Second-order bounds on the dipole moment μ_z of CuS

CuS has a bond of 2.10 Å, with z pointing from Cu to S. Ĥ is the Coulomb Hamiltonian of 5 electrons (40 more are frozen) in 11 orbitals: 11σ² 5π³ of Hartree–Fock (ROHF) in def2-TZVP, and the 8 virtual combinations with the largest summed exchange integrals with them. Its rounded integrals define a finite-basis problem, not the continuum one. Energies are in Eh, with totals counted from E(ROHF) = −2036.467 Eh. The spin-averaged Fock levels are 11σ −0.352 (79% on S), 5π −0.322/−0.159, 6π 0.693/0.703, 12σ 0.720, 2δ 0.733/0.739, 13σ 1.142 and 7π 1.284/1.380. Percentages are uncertified weights of orbitals on atoms and, below, of vectors in excitations i → a of the ROHF determinant (only the largest are listed).

ψ is the lowest of 1365 ²B₂ states (in C₂v), and A is the dipole moment μ_z, Σqz over all charges q, about the centre of nuclear charge (in D). Operators are projected on these states. Enclose ⟨A⟩ in ψ with a width quadratic in the error of the trial states φ: Ritz vectors in the Hartree–Fock determinant's Krylov spaces. A sharp floor under the second level may be used. Bounds are rounded outwards. Widths are taken from the printed bounds; other table entries, intermediate steps and diagnostics use unrounded values.

As exceptions, shares of the width and ratios quoted in the text come from the printed numbers. The bound s on the sine of φ's angle to ψ is rounded up.

The one-electron matrix of A has the rounded eigenvalues −8.59, −8.55, −8.4, …, −3.8, −3.54, −2.32, and the frozen electrons add 20.90. Filling the unrounded ones from either end with 3 up spins and 2 down spins gives A₋ = −21.8 ≤ A ≤ A₊ = 5.4. The second ²B₂ level (97% 5π → 6π), rounded down, is β = 0.552. A verified Cholesky factorization of Ĥ − β plus a rank-one term proves that only ψ lies below it (this step needs the whole matrix, and is not timed below). Let E and a be the means in φ, r = (Ĥ − E)φ, σ = ‖r‖ and f = (A − a)φ. By Temple and Eckart, the sine of φ's angle to ψ is at most s = σ/√(σ² + (β − E)²).

For x ⊥ φ, subtracting [Ĥ, |x⟩⟨φ| − |φ⟩⟨x|] from A leaves ⟨A⟩ unchanged since ψ is an eigenstate (the hypervirial theorem). In φ, the mean becomes a′ = a − 2⟨r, x⟩ and the spread ρ = ‖f − Kx‖, where K is Ĥ − E projected off φ. Splitting ψ along and across φ then puts ⟨A⟩ between a′ ∓ 2sρ + s²(A∓ − a′ ∓ 2σ‖x‖), and solving Kx ≈ f removes the term linear in s.

Krylov 6 has E = −0.0679 and σ = 0.003952, so s = 0.003952/√(0.003952² + 0.6199²) ≈ 0.00638. It has a = −6.03448, ‖f‖ = 4.842 and ⟨r, f⟩ = 0.00372. On f, K has mean 0.92514 and root mean square 0.93813, so the best multiple is x = (0.92514/0.93813²) f = 1.05 f, with ρ = 4.842×√(1 − (0.92514/0.93813)²) ≈ 0.803. With x minimizing ρ among m vectors f, Kf, …:
m | ms | ρ | ‖x‖ | a′ | 2sρ | lower | upper
0 | – | 4.84 | 0 | −6.03448 | 0.0617 | −6.10 | −5.97
1 | 5 | 0.803 | 5.09 | −6.04230 | 0.0102 | −6.054 | −6.031
2 | 11 | 0.260 | 5.31 | −6.04253 | 0.00331 | −6.0465 | −6.0387
4 | 19 | 0.0585 | 5.35 | −6.04235 | 0.000745 | −6.0438 | −6.0411
8 | 28 | 0.00545 | 5.36 | −6.04228 | 6.95×10⁻⁵ | −6.0430 | −6.0417
16 | 40 | 2.97×10⁻⁵ | 5.36 | −6.04228 | 3.78×10⁻⁷ | −6.0430 | −6.0418

At m = 8 the bounds are −6.04228 − 6.95×10⁻⁵ − 4.06×10⁻⁵×(15.76 + 0.042) and −6.04228 + 6.95×10⁻⁵ + 4.06×10⁻⁵×(11.44 + 0.042). The two terms in ρ are then 11% of the width, against 95% at m = 0. The last x is 55% 5π → 6π, 30% 11σ → 12σ and 8.4% 11σ → 2δ, and its largest contributions to a′ − a are −0.0050 (11σ → 12σ), −0.0018 (5π → 6π) and −0.00084 (11σ → 13σ).

Diagonalization gives −6.042289, from which these errors are counted. Each row uses the first m within 15% of its best width, and the last column divides its width by 0.123, the distance from ROHF's −5.919 to the uncertified true −6.042 (A₋ or A₊ marks a bound no better than that):
φ | dimension | σ | s | error of a | of the last a′ | width at m = 0 | m used | lower | upper | relative width
ROHF | 1 | 0.367 | 0.554 | 0.12 | 0.036 | 21 | 2 | −14 | 0 | 110
Krylov 2 | 2 | 0.114 | 0.183 | 0.078 | 0.0022 | 4.6 | 4 | −6.7 | −5.5 | 9.8
Krylov 4 | 4 | 0.0149 | 0.0240 | 0.027 | 0.00011 | 0.49 | 8 | −6.052 | −6.035 | 0.14
Krylov 6 | 6 | 0.00395 | 0.00638 | 0.0078 | 6.6×10⁻⁶ | 0.13 | 8 | −6.0430 | −6.0417 | 0.011
Krylov 8 | 8 | 0.000799 | 0.00129 | 0.0016 | 3.3×10⁻⁷ | 0.026 | 16 | −6.042316 | −6.042269 | 0.00038

From Krylov 2 to Krylov 8, s falls 140-fold, the plain width 180-fold and the corrected one 26000-fold. The ROHF value, −5.9187936, is first excluded by Krylov 4, and Krylov 8 proves that correlation in this space lowers ⟨A⟩ by 0.123475 to 0.123523 D. ⟨A⟩ is negative, as Krylov 2 is the first to prove, so that the S end is the negative one. Of the uncertified shift, −0.123, changes of occupation (chiefly 11σ −0.026, 5π −0.044, 6π +0.026, 12σ +0.015 and 2δ +0.020) supply −0.066. The other −0.057 is off-diagonal, A_pq times the density matrix, with its largest terms from 11σ–12σ (2×2.27×(−0.00597) ≈ −0.027), 11σ–13σ (2×0.837×(−0.0118) ≈ −0.020) and 5π–6π (2×2.36×(−0.00193) ≈ −0.0091).

Changing Cu–S from 2.10 Å, with new orbitals, Krylov 8 gives:
Cu–S | ROHF | range | s | m | ρ | a′ | lower | upper
1.80 Å | −5.14 | [−22.5, 5.4] | 0.0015 | 16 | 3.1×10⁻⁵ | −5.289249 | −5.289284 | −5.289227
2.30 Å | −6.54 | [−21.8, 5.9] | 0.0015 | 16 | 2.1×10⁻⁵ | −6.656450 | −6.656484 | −6.656422
2.50 Å | −7.22 | [−22.2, 6.2] | 0.0018 | 16 | 2.0×10⁻⁵ | −7.343621 | −7.343669 | −7.343578

So ⟨A⟩ falls at each step from 1.80 Å to 2.50 Å.